Checking a proposed bound for the Majorana–Hubbard model on a graph of eight sites and ten bonds

The γᵢ are Hermitian, with γᵢγⱼ + γⱼγᵢ = 2δᵢⱼ, and act on 16 states, of both fermion parities. A string is a Hermitian product such as iγ₁γ₂, and squares to 1. A bound on the lowest eigenvalue E₀ is claimed by adding the numbered lines. Is the proof sound, and is the claim true?
  (a) H = 2iγ₁γ₂ + 2iγ₂γ₃ + 2iγ₂γ₄ + 2iγ₂γ₅ + 2iγ₂γ₆ + 2iγ₂γ₇ + 2iγ₂γ₈ + 2iγ₃γ₈ + 2iγ₄γ₆ + 2iγ₅γ₇ + γ₁γ₂γ₅γ₇
    (1) 2iγ₁γ₂ + 2iγ₅γ₇ + γ₁γ₂γ₅γ₇ ≥ −3, as the strings commute, and their product keeps the three terms from all being negative
    (2) 2iγ₂γ₃ + 2iγ₂γ₄ + 2iγ₂γ₅ + 2iγ₂γ₆ + 2iγ₂γ₇ + 2iγ₂γ₈ ≥ −2√6, as these anticommute
    (3) 2iγ₄γ₆ ≥ −2
    (4) 2iγ₃γ₈ ≥ −2
    Claim: E₀ ≥ −7 − 2√6
  (b) H = −2iγ₁γ₂ + 3iγ₂γ₃ + 3iγ₂γ₄ + 3iγ₂γ₅ + 3iγ₂γ₆ + 3iγ₂γ₇ + 3iγ₂γ₈ + 3iγ₃γ₈ + 3iγ₄γ₆ + 3iγ₅γ₇ + γ₂γ₃γ₄γ₆
    (1) 3iγ₂γ₃ + 3iγ₄γ₆ + γ₂γ₃γ₄γ₆ ≥ −5, as one term is frustrated
    (2) −2iγ₁γ₂ + 3iγ₂γ₄ + 3iγ₂γ₅ + 3iγ₂γ₆ + 3iγ₂γ₇ + 3iγ₂γ₈ ≥ −7, as these anticommute
    (3) 3iγ₅γ₇ ≥ −3
    (4) 3iγ₃γ₈ ≥ −3
    Claim: E₀ ≥ −18

Proved bounds are rounded outwards (lower ones down, upper ones up). Percentages come from the rounded numbers as printed.

(a) Line by line:
(1) (iγ₁γ₂)(iγ₅γ₇) = −γ₁γ₂γ₅γ₇, so when the first two terms are negative the third is negative too. The least value is −5, not −3.
(2) (2iγ₂γ₃ + 2iγ₂γ₄ + 2iγ₂γ₅ + 2iγ₂γ₆ + 2iγ₂γ₇ + 2iγ₂γ₈)² = 24, so the minimum is −2√6.
(3) (2iγ₄γ₆)² = 4, so the minimum is −2.
(4) (2iγ₃γ₈)² = 4, so the minimum is −2.
The left sides add up to H. With line (1) corrected, the argument proves only E₀ ≥ −5 − 2√6 − 2 − 2 = −9 − 2√6 ≥ −13.8990, against the claimed −7 − 2√6 ≈ −11.8990.

For an upper bound, start from the state with iγ₁γ₅ = 1, iγ₄γ₆ = iγ₂γ₇ = iγ₃γ₈ = −1. With c = cos θ and s = sin θ, U = exp(iθG/2) has U†PU = cP + i·sPG if P anticommutes with G. Apply U in turn for
  G = iγ₁γ₇, c₁ = 3/5, s₁ = 4/5
  G = iγ₅γ₇, c₂ = 21/29, s₂ = −20/29
  G = iγ₂γ₆, c₃ = 24/25, s₃ = 7/25
  G = iγ₂γ₈, c₄ = 24/25, s₄ = 7/25
Only products of the fixed strings have nonzero means in the starting state, so ⟨iγ₁γ₂⟩ = −s₁c₃c₄ = −2304/3125, ⟨iγ₂γ₃⟩ = −s₄ = −7/25, ⟨iγ₂γ₄⟩ = −s₃c₄ = −168/625, ⟨iγ₂γ₅⟩ = c₁s₂c₃c₄ = −6912/18125, ⟨iγ₂γ₆⟩ = ⟨iγ₂γ₈⟩ = 0, ⟨iγ₂γ₇⟩ = −c₁c₂c₃c₄ = −36288/90625, ⟨iγ₃γ₈⟩ = −c₄ = −24/25, ⟨iγ₄γ₆⟩ = −c₃ = −24/25, ⟨iγ₅γ₇⟩ = −s₁ = −4/5, ⟨γ₁γ₂γ₅γ₇⟩ = −c₃c₄ = −576/625. This gives ⟨H⟩ = 2·(−2304/3125) + 2·(−7/25) + 2·(−168/625) + 2·(−6912/18125) + 2·(−36288/90625) + 2·(−24/25) + 2·(−24/25) + 2·(−4/5) − 576/625 ≤ −10.4973. That does not contradict the claim.

On any set of mutually anticommuting strings P, Σ⟨P⟩² ≤ 1, because the operator Σ⟨P⟩P has the mean Σ⟨P⟩² and squares to that same number. These inequalities can be added with weights. The weighted sets
  2 × {iγ₂γ₄, iγ₂γ₆, iγ₄γ₆}
  2 × {iγ₂γ₅, iγ₂γ₇, iγ₅γ₇}
  3 × {iγ₁γ₂, iγ₂γ₃, iγ₂γ₄, iγ₂γ₅, iγ₂γ₆, iγ₂γ₇, iγ₂γ₈}
  1 × {iγ₂γ₃, iγ₂γ₄, iγ₂γ₆, iγ₂γ₈, γ₁γ₂γ₅γ₇}
  2 × {iγ₂γ₃, iγ₂γ₈, iγ₃γ₈}
add up to 3⟨iγ₁γ₂⟩² + 6⟨iγ₂γ₃⟩² + 6⟨iγ₂γ₄⟩² + 5⟨iγ₂γ₅⟩² + 6⟨iγ₂γ₆⟩² + 5⟨iγ₂γ₇⟩² + 6⟨iγ₂γ₈⟩² + 2⟨iγ₃γ₈⟩² + 2⟨iγ₄γ₆⟩² + 2⟨iγ₅γ₇⟩² + ⟨γ₁γ₂γ₅γ₇⟩² ≤ 10. By Cauchy–Schwarz, with each squared coupling divided by its coefficient in that sum,
  ⟨H⟩² ≤ 10·(4/3 + 4/6 + 4/6 + 4/5 + 4/6 + 4/5 + 4/6 + 4/2 + 4/2 + 4/2 + 1) = 126,
so E₀ ≥ −3√14 ≥ −11.2250. The claim is true, though its proof was not sound.

Hence −11.2250 ≤ E₀ ≤ −10.4973, a gap of 6.9% of the trial energy's depth below the spectrum's mean (at 0). Numerically (uncertified) E₀ ≈ −11.1150, so the upper bound has 85% of the slack.

(b) Line by line:
(1) (iγ₂γ₃)(iγ₄γ₆) = −γ₂γ₃γ₄γ₆, so when the first two terms are negative the third is negative too. The least value is −7, not −5.
(2) (−2iγ₁γ₂ + 3iγ₂γ₄ + 3iγ₂γ₅ + 3iγ₂γ₆ + 3iγ₂γ₇ + 3iγ₂γ₈)² = 49, so the minimum is −7.
(3) (3iγ₅γ₇)² = 9, so the minimum is −3.
(4) (3iγ₃γ₈)² = 9, so the minimum is −3.
The left sides add up to H. With line (1) corrected, the argument proves only E₀ ≥ −7 − 7 − 3 − 3 = −20, against the claimed −18.

For an upper bound, start from the uniform mixture with iγ₂γ₄ = iγ₅γ₇ = −1, iγ₃γ₆ = 1. Apply U in turn for
  G = iγ₃γ₄, c₁ = 3/5, s₁ = −4/5
  G = γ₂γ₄γ₆γ₈, c₂ = 4/5, s₂ = −3/5
  G = γ₃γ₄γ₆γ₈, c₃ = 4/5, s₃ = 3/5
  G = iγ₂γ₇, c₄ = 24/25, s₄ = 7/25
Then ⟨iγ₁γ₂⟩ = ⟨iγ₂γ₇⟩ = 0, ⟨iγ₂γ₃⟩ = s₁c₂c₃c₄ = −1536/3125, ⟨iγ₂γ₄⟩ = −c₁c₃c₄ = −288/625, ⟨iγ₂γ₅⟩ = −s₄ = −7/25, ⟨iγ₂γ₆⟩ = c₁s₂s₃c₄ = −648/3125, ⟨iγ₂γ₈⟩ = −c₂s₃c₄ = −288/625, ⟨iγ₃γ₈⟩ = s₂ = −3/5, ⟨iγ₄γ₆⟩ = s₁ = −4/5, ⟨iγ₅γ₇⟩ = −c₄ = −24/25, ⟨γ₂γ₃γ₄γ₆⟩ = −c₂c₃c₄ = −384/625. This gives ⟨H⟩ = 3·(−1536/3125) + 3·(−288/625) + 3·(−7/25) + 3·(−648/3125) + 3·(−288/625) + 3·(−3/5) + 3·(−4/5) + 3·(−24/25) − 384/625 ≤ −13.3958. That does not contradict the claim.

The weighted sets
  3 × {iγ₂γ₄, iγ₂γ₆, iγ₄γ₆}
  3 × {iγ₂γ₅, iγ₂γ₇, iγ₅γ₇}
  4 × {iγ₁γ₂, iγ₂γ₃, iγ₂γ₄, iγ₂γ₅, iγ₂γ₆, iγ₂γ₇, iγ₂γ₈}
  1 × {iγ₂γ₃, iγ₂γ₈, iγ₃γ₈}
  2 × {iγ₂γ₈, iγ₃γ₈, γ₂γ₃γ₄γ₆}
add up to 4⟨iγ₁γ₂⟩² + 5⟨iγ₂γ₃⟩² + 7⟨iγ₂γ₄⟩² + 7⟨iγ₂γ₅⟩² + 7⟨iγ₂γ₆⟩² + 7⟨iγ₂γ₇⟩² + 7⟨iγ₂γ₈⟩² + 3⟨iγ₃γ₈⟩² + 3⟨iγ₄γ₆⟩² + 3⟨iγ₅γ₇⟩² + 2⟨γ₂γ₃γ₄γ₆⟩² ≤ 13. By Cauchy–Schwarz,
  ⟨H⟩² ≤ 13·(4/4 + 9/5 + 9/7 + 9/7 + 9/7 + 9/7 + 9/7 + 9/3 + 9/3 + 9/3 + 1/2) = 17043/70,
so E₀ ≥ −15.6036. The claim is true, though its proof was not sound.

Hence −15.6036 ≤ E₀ ≤ −13.3958, a gap of 16% of the trial energy's depth below the spectrum's mean (at 0). Numerically E₀ ≈ −15.2939, so the upper bound has 86% of the slack.